Casimir inequalities for the spin-1 Heisenberg double sawtooth chain

Each cell n ∈ ℤ has spins aₙ, bₙ and cₙ of length 1 (ħ = 1), and

H = Σₙ [2 (aₙ·bₙ + aₙ·cₙ + bₙ·aₙ₊₁ + cₙ·aₙ₊₁) + aₙ·aₙ₊₁].

Bound the ground-state energy per cell, e, in exact rationals by adding angular momenta.

Bounds and percentage ranges are rounded outwards (lower ends down, upper ends up), but a fraction's decimal after ≈ is rounded to the nearest. The gap and percentages come from the printed bounds.

Averaged over n, let x = ⟨aₙ·bₙ + aₙ·cₙ + bₙ·aₙ₊₁ + cₙ·aₙ₊₁⟩/4 and y = ⟨aₙ·aₙ₊₁⟩, so that e = 8x + y. A block here is two groups of spins, with one coupling inside each and one between them. The pairs in a group of total length A add up to [A(A + 1) − Σs(s + 1)]/2, and groups of lengths A ≥ B have a scalar product in [−B(A + 1), AB]. A block's lowest level, averaged over its images under the lattice's symmetries, is a linear inequality on the means, and a linear program combines these.

Single bonds give x ≥ −2 and y ≥ −2, so e ≥ −16 − 2 = −18.

Blocks of three spins:
- a₁·(b₁ + c₁) ≥ −1×(2 + 1), so x ≥ −3/2 (the last optimum had −2).
- With a₁ + a₂ of length 0, 1 or 2, 2 b₁·(a₁ + a₂) + a₁·a₂ is at least 0 − 2 = −2, −4 − 1 = −5 or −6 + 1 = −5, so 4x + y ≥ −5 (was −10).
Then e = 4x + (4x + y) ≥ −6 − 5 = −11. An optimal point is x = −3/2, y = 1.

Blocks of four spins:
- a₂·(b₁ + c₁ + b₂) ≥ −1×(3 + 1), so x ≥ −4/3 (was −3/2).
- With a₁ + a₂ of length 0, 1 or 2, 2 (a₁ + a₂)·(b₁ + c₁) + 3 a₁·a₂ is at least 0 − 6 = −6, −6 − 3 = −9 or −12 + 3 = −9, so 8x + 3y ≥ −9.
Then e = (16/3)x + (1/3)(8x + 3y) ≥ −64/9 − 3 = −91/9 ≈ −10.1111. An optimal point is x = −4/3, y = 5/9.

Blocks of five spins:
- a₂·(b₁ + c₁ + b₂ + c₂) ≥ −1×(4 + 1), so x ≥ −5/4 (was −4/3).
Then e = (16/3)x + (1/3)(8x + 3y) ≥ −20/3 − 3 = −29/3 ≈ −9.6667. An optimal point is x = −5/4, y = 1/3. Such blocks of six gain nothing in x and y alone.

Bring in the uncoupled p = ⟨bₙ·cₙ⟩, q = ⟨bₙ·cₙ₊₁ + cₙ·bₙ₊₁⟩/2, r = ⟨bₙ·bₙ₊₁ + cₙ·cₙ₊₁⟩/2 and t = ⟨aₙ·bₙ₊₁ + aₙ·cₙ₊₁ + bₙ·aₙ₊₂ + cₙ·aₙ₊₂⟩/4, which must cancel in the end:
- With a₁ + b₁ + c₁ + b₂ + c₂ of length 0, 1, 2, 3, 4 or 5, 4 a₂·(a₁ + b₁ + c₁ + b₂ + c₂) + a₁·b₁ + a₁·c₁ + a₁·b₂ + a₁·c₂ + b₁·c₁ + b₁·b₂ + b₁·c₂ + c₁·b₂ + c₁·c₂ + b₂·c₂ is at least −5, −12, −14, −15, −15 or −14, so 9x + 2y + p + q + r + t ≥ −15/2.
- With a₁ + b₁ + c₁ of length 0, 1, 2 or 3, −2 b₂·(a₁ + b₁ + c₁) + a₁·b₁ + a₁·c₁ + b₁·c₁ is at least 0 − 3 = −3, −2 − 2 = −4, −4 + 0 = −4 or −6 + 3 = −3, so 2x + p − 2q − 2r − 2t ≥ −4.
- b₁·c₁ ≤ 1×1, so p ≤ 1.
Then e = 3x + (1/2)(9x + 2y + p + q + r + t) + (1/4)(2x + p − 2q − 2r − 2t) − (3/4)p ≥ −15/4 − 15/4 − 1 − 3/4 = −37/4 = −9.25. An optimal point is x = −5/4, y = 3/4, p = 1, q = 1, r = 1, t = −3/4.

All two-group blocks of up to six among seven consecutive spins (ordered a₁, b₁, c₁, a₂, …), with 9 unknowns, give e ≥ −737/80 = −9.2125 from 7 inequalities, a separate certificate that is not printed. The uncoupled p, q, r and t were picked with hindsight, by trying subsets of the means in this program's certificate.

From above, take products of blocks in which two groups at full length are coupled to their least total spin. The projection theorem gives the moments, and a bond between blocks has their product. Periods of 1, 2 and 3 cells were searched.
- Single spins, repeated every cell: point a₁ up and b₁, c₁ down. Then x = −1 and y = 1, so e ≤ −7.
- Pairs: nothing lower was found.
- Up to five spins, repeated every two cells: couple b₁ + c₁ + b₂ + c₂ (spin 4) with a₂ to total spin 3, pointing down, so that, for example, ⟨b₁·a₂⟩ = −5/4, ⟨bᶻ₁⟩ = −15/16 and ⟨aᶻ₂⟩ = 3/4; point a₁ up. Then x = (−4×15/16 − 4×5/4)/8 = −35/32 and y = 3/4, so e ≤ −8.

Numerically, locally translation-invariant density matrices on 7 spins certify e ≥ −9.060 (0.6 s for the best cluster tried), and a matrix-product state of bond dimension 32 certifies e ≤ −8.980 (0.7 s). The gap between the rational bounds −737/80 (from all two-group blocks) and −8 is 1.213, about 14% of |e| ≈ 8.980. By the numerical bounds, the rational lower bound's own error is 12 to 20% of that gap.

The matrix-product state has x = −1.2187, y = 0.7693, p = 1.0000, q = 0.8810, r = 0.8810 and t = −0.6817 (uncertified). Its excess over −37/4, which includes its own error, is the sum of each inequality's slack times its multiplier:

inequality | slack | multiplier | product
x ≥ −5/4 | 0.0313 | 3 | 0.0939
9x + 2y + p + q + r + t ≥ −15/2 | 0.1506 | 1/2 | 0.0753
2x + p − 2q − 2r − 2t ≥ −4 | 0.4020 | 1/4 | 0.1005
p ≤ 1 | 0.0000 | 3/4 | 0.0000

These products, from the rounded means, add up to 0.2697.

With coupling J on the y bonds, e = 8x + Jy. Keep to coupled pairs. Other blocks then matter too:
- With a₁ + a₂ of length 0, 1 or 2, (a₁ + a₂)·(b₁ + c₁) + 3 a₁·a₂ is at least 0 − 6 = −6, −3 − 3 = −6 or −6 + 3 = −3, so 4x + 3y ≥ −6.
- a₂·(a₁ + a₃) ≥ −1×(2 + 1), so y ≥ −3/2.

J | optimal x, y | e ≥
0 to 3 | −5/4, 1/3 | −10 + (1/3)J
3 to 6 | −3/4, −1 | −6 − J
6 to 8 | −3/8, −3/2 | −3 − (3/2)J